Second-order bounds on the dipole moment μ_z of SnSe

SnSe has a bond of 2.35 Å, with z pointing from Sn to Se. Ĥ is the Coulomb Hamiltonian of 10 electrons (46 more are frozen) in 8 orbitals: 10σ² 11σ² 12σ² 6π⁴ of Hartree–Fock (RHF) in def2-TZVP (whose core potential replaces a further 28 electrons, not counted in the labels), and the span of their 3 most occupied MP2 natural virtuals. Its rounded integrals define a finite-basis problem, not the continuum one. Energies are in Eh, with totals counted from E(RHF) = −2613.252 Eh. The Fock levels are 10σ −0.845, 11σ −0.541, 12σ −0.344, 6π −0.331, 7π 0.096 and 13σ 0.284. Percentages are uncertified weights of vectors in excitations i → a of the RHF determinant (only the largest are listed).

ψ is the lowest of 328 ¹A₁ states (in C₂v), and A is the dipole moment μ_z, Σqz over all charges q, about the centre of nuclear charge (in D). Operators are projected on these states. Enclose ⟨A⟩ in ψ with a width quadratic in the error of the trial states φ: configuration interaction truncated by excitation rank. A sharp floor under the second level may be used. Bounds are rounded outwards. Widths are taken from the printed bounds; other table entries, intermediate steps and diagnostics use unrounded values.

As exceptions, shares of the width and ratios quoted in the text come from the printed numbers. The bound s on the sine of φ's angle to ψ is rounded up.

The one-electron matrix of A has the rounded eigenvalues −9.98, −6.94 (×2), −4.53, 1.17, 2.39 (×2), 8.38, and the frozen electrons add 21.83. Filling the unrounded ones from either end with 5 pairs gives A₋ = −32.7 ≤ A ≤ A₊ = 41.5. The second ¹A₁ level (93% 6π → 7π), rounded down, is β = 0.129. A verified Cholesky factorization of Ĥ − β plus a rank-one term proves that only ψ lies below it (this step needs the whole matrix, and is not timed below). Let E and a be the means in φ, r = (Ĥ − E)φ, σ = ‖r‖ and f = (A − a)φ. By Temple and Eckart, the sine of φ's angle to ψ is at most s = σ/√(σ² + (β − E)²).

For x ⊥ φ, subtracting [Ĥ, |x⟩⟨φ| − |φ⟩⟨x|] from A leaves ⟨A⟩ unchanged since ψ is an eigenstate (the hypervirial theorem). In φ, the mean becomes a′ = a − 2⟨r, x⟩ and the spread ρ = ‖f − Kx‖, where K is Ĥ − E projected off φ. Splitting ψ along and across φ then puts ⟨A⟩ between a′ ∓ 2sρ + s²(A∓ − a′ ∓ 2σ‖x‖), and solving Kx ≈ f removes the term linear in s.

CISDTQ5 has E = −0.0635 and σ = 0.006241, so s = 0.006241/√(0.006241² + 0.1925²) ≈ 0.0325. It has a = −3.2635, ‖f‖ = 8.542 and ⟨r, f⟩ = −0.000504. On f, K has mean 0.47890 and root mean square 0.48542, so the best multiple is x = (0.47890/0.48542²) f = 2.03 f, with ρ = 8.542×√(1 − (0.47890/0.48542)²) ≈ 1.4. With x minimizing ρ among m vectors f, Kf, …:
m | ms | ρ | ‖x‖ | a′ | 2sρ | lower | upper
0 | – | 8.54 | 0 | −3.2635 | 0.554 | −3.9 | −2.6
1 | 0.3 | 1.39 | 17.4 | −3.2614 | 0.0904 | −3.39 | −3.12
2 | 1 | 0.869 | 17.9 | −3.2597 | 0.0563 | −3.35 | −3.15
4 | 2 | 0.352 | 18.5 | −3.2605 | 0.0228 | −3.32 | −3.19
8 | 3 | 0.0299 | 18.7 | −3.2604 | 0.00194 | −3.294 | −3.211
16 | 4 | 0.000152 | 18.8 | −3.2604 | 9.87×10⁻⁶ | −3.292 | −3.213

At m = 8 the bounds are −3.2604 − 0.00194 − 0.00105×(29.44 + 0.23) and −3.2604 + 0.00194 + 0.00105×(44.76 + 0.23). The two terms in ρ are then 4.7% of the width, against 85% at m = 0. The last x is 54% 6π → 7π, 30% 12σ → 13σ and 5.4% 12σ 6π² → 7π² 13σ, and its largest contributions to a′ − a are 0.0026 (12σ² 6π⁴ → 7π⁴ 13σ²) and 0.00027 (11σ 12σ 6π⁴ → 7π⁴ 13σ²).

Diagonalization gives −3.260, from which these errors are counted. Each row uses the first m within 15% of its best width (before clipping to A's range), and the last column divides its width by 0.779, the distance from RHF's −4.039 to the uncertified true −3.260 (A₋ or A₊ marks a bound no better than that):
φ | dimension | σ | s | error of a | of the last a′ | width at m = 0 | m used | lower | upper | relative width
RHF | 1 | 0.246 | 0.886 | −0.78 | 0.18 | 74 | 1 | A₋ | A₊ | 95
CISD | 44 | 0.0926 | 0.444 | 0.18 | −0.046 | 31 | 4 | −11 | 7 | 23
CISDT | 127 | 0.0699 | 0.347 | −0.18 | −0.0076 | 23 | 4 | −8 | 3 | 14
CISDTQ | 251 | 0.0262 | 0.135 | 0.026 | −0.0029 | 6.0 | 8 | −3.9 | −2.4 | 1.9
CISDTQ5 | 309 | 0.00624 | 0.0325 | −0.0032 | −9.4×10⁻⁵ | 1.3 | 8 | −3.294 | −3.211 | 0.11

From CISD to CISDTQ5, s falls 14-fold, the plain width 24-fold and the corrected one 220-fold. The RHF value, −4.0387, is first excluded by CISDTQ, and CISDTQ5 proves that correlation in this space raises ⟨A⟩ by 0.746 to 0.826 D. ⟨A⟩ is negative, as CISDTQ is the first to prove, so that the Se end is the negative one. Of the uncertified shift, 0.779, changes of occupation (chiefly 11σ −0.017, 12σ −0.030, 6π −0.101, 7π +0.116 and 13σ +0.036) supply 0.424. The other 0.355 is off-diagonal, A_pq times the density matrix, with its largest terms from 6π–7π (4×4.03×0.0393 ≈ 0.63), 12σ–13σ (2×5.26×(−0.0348) ≈ −0.37) and 11σ–12σ (2×6.32×0.00774 ≈ 0.098).

Changing Sn–Se from 2.35 Å, with new orbitals, CISDTQ5 gives:
Sn–Se | RHF | range | s | m | ρ | a′ | lower | upper
2.00 Å | −1.92 | [−31.3, 35.5] | 0.023 | 8 | 0.013 | −1.502 | −1.518 | −1.483
2.70 Å | −6.07 | [−35, 47.4] | 0.045 | 8 | 0.066 | −4.85 | −4.92 | −4.74
3.20 Å | −7.86 | [−39.1, 52.6] | 0.051 | 8 | 0.12 | −7.23 | −7.33 | −7.05
3.80 Å | −6.33 | [−45, 62] | 0.035 | 16 | 0.028 | −8.63 | −8.69 | −8.54

So ⟨A⟩ falls at each step from 2.00 Å to 3.80 Å.